A quantum dot of 21 unit cubes in three layers

Layer 1:
· · · · ·
· A B C ·
· D E F ·
· · · · ·
· · · · ·

Layer 2:
· · · G H
I J K L ·
M N O P ·
Q · · · ·
R · · · ·

Layer 3:
· · · · ·
· · · · ·
· · · S ·
· · · T ·
· · · U ·

Layers are stacked along z, with x to the right and y up the page. Bound the lowest eigenvalue λ of the continuum −∇² in the union of A to U, with ψ = 0 on its surface. Is the seven-point finite-difference eigenvalue a bound here?

Bounds are rounded outwards (lower ones down, upper ones up). Gaps come from the printed bounds.

Enlarging the dot lowers λ, so the enclosing 5×5×3 box gives λ ≥ π²(1/25 + 1/25 + 1/9) ≥ 1.886. The ball of the same volume 21, with a radius just under 1.7115, lies lower too (Faber–Krahn), so λ ≥ π²/1.7115² ≥ 3.369. Along a wall-to-wall chord of length ℓ, the kinetic energy is at least π²/ℓ² per unit probability. Summed over the axis-parallel chords through a point, 1/ℓ² is 1/16 + 1/9 + 1/9 = 41/144 in P; 1/16 + 1/9 + 1/4 = 61/144 in L; 1/9 + 1/9 + 1/4 = 17/36 in F; 1/16 + 1/4 + 1/4 = 9/16 in J, K, N and O; 1/9 + 1/4 + 1/4 = 11/18 in A, B, C, D and E; 1/16 + 1/16 + 1 = 9/8 in I and M; and no less in G, H, Q, R, S, T and U. So λ ≥ 41π²/144 ≥ 2.810.

A plane section, which costs at least its own lowest level (certified separately), can replace two of the chords. Each cube then pays for its section and for the chord normal to it.

normal | sections and their lower bounds | a cheapest cube | λ ≥
x | CFGLPSTU 4.45; ADJN, BEKO 4.93; IMQR 10.48; H 19.73 | L: 4.45 + π²/16 | 5.06
y | DEFMNOPS 3.41; ABCIJKL 3.49; GH 12.33; Q, R, T, U 19.73 | M: 3.41 + π²/16 | 4.02
z | GHIJKLMNOPQR 3.00; ABCDEF 3.56; STU 10.96 | P: 3.00 + π²/9 | 4.09

The inscribed 3×2×2 box ABCDEFJKLNOP gives λ ≤ 11π²/18 ≤ 6.032. A better trial state mixes the normalized ground states of four boxes, each extended by zero: u₁ on ABCDEFJKLNOP (3×2×2, level 6.032), u₂ on IJKLMNOP (4×2×1, level 12.96), u₃ on FPS (1×1×3, level 20.84) and u₄ on GLP (1×3×1, level 20.84). Where they overlap, (∫uᵢuⱼ, ∫∇uᵢ·∇uⱼ) is (0.534, 2.97) for u₁u₂; (0.174, 0.812) for u₁u₃ and u₁u₄; (0.103, 0.432) for u₂u₃; (0.194, 2.26) for u₂u₄; (0.256, 3.10) for u₃u₄. These are rounded to the safe side, and ψ = 50u₁ + 2u₂ + u₃ + u₄ has ∫ψ² ≥ 2649.3 and ∫|∇ψ|² ≤ 15946.888, so λ ≤ 6.020.

Hersch's method gives each shared face its own number p, and adds p∫ψ² over that face to the energy on one side and −p∫ψ² on the other, which changes nothing in total. Each cube then separates into intervals with these Robin coefficients at their ends (∞ at walls), and λ is at least the lowest cube's level. The table gives each interval's two coefficients and its ground state, with rounded constants and coordinates measured within the cube, and adds up the exact levels, each rounded down.

cube | x ends: ground state | y | z | level ≥
A | (∞, −0.48): sin(1.19x) | (−0.01, ∞): sin(1.56(1−y)) | (∞, −0.23): sin(1.41z) | 1.407 + 2.447 + 1.985 = 5.839
B | (0.48, 0.54): cos(0.969x − 0.46) | (0.02, ∞): sin(1.58(1−y)) | (∞, −0.04): sin(1.54z) | 0.938 + 2.507 + 2.386 = 5.831
C | (−0.54, ∞): sin(1.12(1−x)) | (0.1, ∞): sin(1.63(1−y)) | (∞, −0.26): sin(1.39z) | 1.259 + 2.663 + 1.918 = 5.840
D | (∞, −0.49): sin(1.18x) | (∞, 0.01): sin(1.58y) | (∞, −0.24): sin(1.40z) | 1.382 + 2.487 + 1.963 = 5.832
E | (0.49, 0.62): cos(1.01x − 0.45) | (∞, −0.02): sin(1.56y) | (∞, −0.04): sin(1.54z) | 1.011 + 2.427 + 2.386 = 5.824
F | (−0.62, ∞): sin(1.03(1−x)) | (∞, −0.1): sin(1.50y) | (∞, 0.02): sin(1.58z) | 1.057 + 2.263 + 2.507 = 5.827
G | (∞, 3.73): sin(2.54x) | (−3.25, ∞): sinh(3.24(1−y)) | (∞, ∞): sin(πz) | 6.467 − 10.498 + 9.869 = 5.838
H | (−3.73, ∞): sinh(3.73(1−x)) | (∞, ∞): sin(πy) | (∞, ∞): sin(πz) | −13.881 + 9.869 + 9.869 = 5.857
I | (∞, −2.6): sinh(2.57x) | (0.05, ∞): sin(1.60(1−y)) | (∞, ∞): sin(πz) | −6.604 + 2.566 + 9.869 = 5.831
J | (2.6, −0.49): sin(0.696x + 0.26) | (−0.01, ∞): sin(1.56(1−y)) | (0.23, ∞): sin(1.70(1−z)) | 0.484 + 2.447 + 2.906 = 5.837
K | (0.49, 0.35): cos(0.884x − 0.51) | (0.02, ∞): sin(1.58(1−y)) | (0.04, ∞): sin(1.60(1−z)) | 0.780 + 2.507 + 2.546 = 5.833
L | (−0.35, ∞): sin(1.31(1−x)) | (−0.19, 3.25): sin(1.08(1−y) + 0.32) | (0.26, ∞): sin(1.72(1−z)) | 1.715 + 1.158 + 2.961 = 5.834
M | (∞, −2.39): sinh(2.35x) | (3.73, −0.05): sin(1.21y + 0.31) | (∞, ∞): sin(πz) | −5.507 + 1.475 + 9.869 = 5.837
N | (2.39, −0.5): sin(0.649x + 0.27) | (∞, 0.01): sin(1.58y) | (0.24, ∞): sin(1.71(1−z)) | 0.421 + 2.487 + 2.924 = 5.832
O | (0.5, 0.42): cos(0.923x − 0.50) | (∞, −0.02): sin(1.56y) | (0.04, ∞): sin(1.60(1−z)) | 0.852 + 2.427 + 2.546 = 5.825
P | (−0.42, ∞): sin(1.25(1−x)) | (∞, 0.19): sin(1.68y) | (−0.02, 3.25): sin(1.20(1−z) + 0.35) | 1.551 + 2.833 + 1.440 = 5.824
Q | (∞, ∞): sin(πx) | (3.73, −3.73): exp(3.73y) | (∞, ∞): sin(πz) | 9.869 − 13.913 + 9.869 = 5.825
R | (∞, ∞): sin(πx) | (∞, −3.73): sinh(3.73y) | (∞, ∞): sin(πz) | 9.869 − 13.881 + 9.869 = 5.857
S | (∞, ∞): sin(πx) | (3.73, ∞): sin(2.54(1−y)) | (−3.25, ∞): sinh(3.24(1−z)) | 9.869 + 6.467 − 10.498 = 5.838
T | (∞, ∞): sin(πx) | (3.73, −3.73): exp(3.73y) | (∞, ∞): sin(πz) | 9.869 − 13.913 + 9.869 = 5.825
U | (∞, ∞): sin(πx) | (∞, −3.73): sinh(3.73y) | (∞, ∞): sin(πz) | 9.869 − 13.881 + 9.869 = 5.857

Hence λ ≥ 5.824, set by E and P, which beats the planes' 5.06. Subdividing tightens this. Each row below uses the optimal p on its grid for the lower bound, and Rayleigh–Ritz with piecewise triquadratic functions for the upper one. Graded parts grow as 1:3:5 from both ends.

parts per side | numbers p | functions | lower | upper | gap/upper | time
1 | 30 | 65 | 5.831 | 5.983 | 2.5% | 10 ms
2 equal | 372 | 875 | 5.869 | 5.932 | 1.1% | 40 ms
4 equal | 3504 | 8759 | 5.894 | 5.924 | 0.51% | 0.7 s
4 graded | 3504 | 8759 | 5.902 | 5.923 | 0.35% | 0.8 s
6 graded | 12420 | 31715 | 5.9108 | 5.9205 | 0.16% | 11 s

On a box, the seven-point Laplacian always underestimates λ. On this region it gives, in floating point:

spacing | inner points | eigenvalue | verdict
1/2 | 65 | 5.7140 | too low
1/3 | 314 | 5.8428 | too low
1/4 | 875 | 5.8839 | too low
1/6 | 3437 | 5.9096 | too low
1/8 | 8759 | 5.9169 | inside the enclosure

So it is not an upper bound, and these grids don't refute it as a lower one.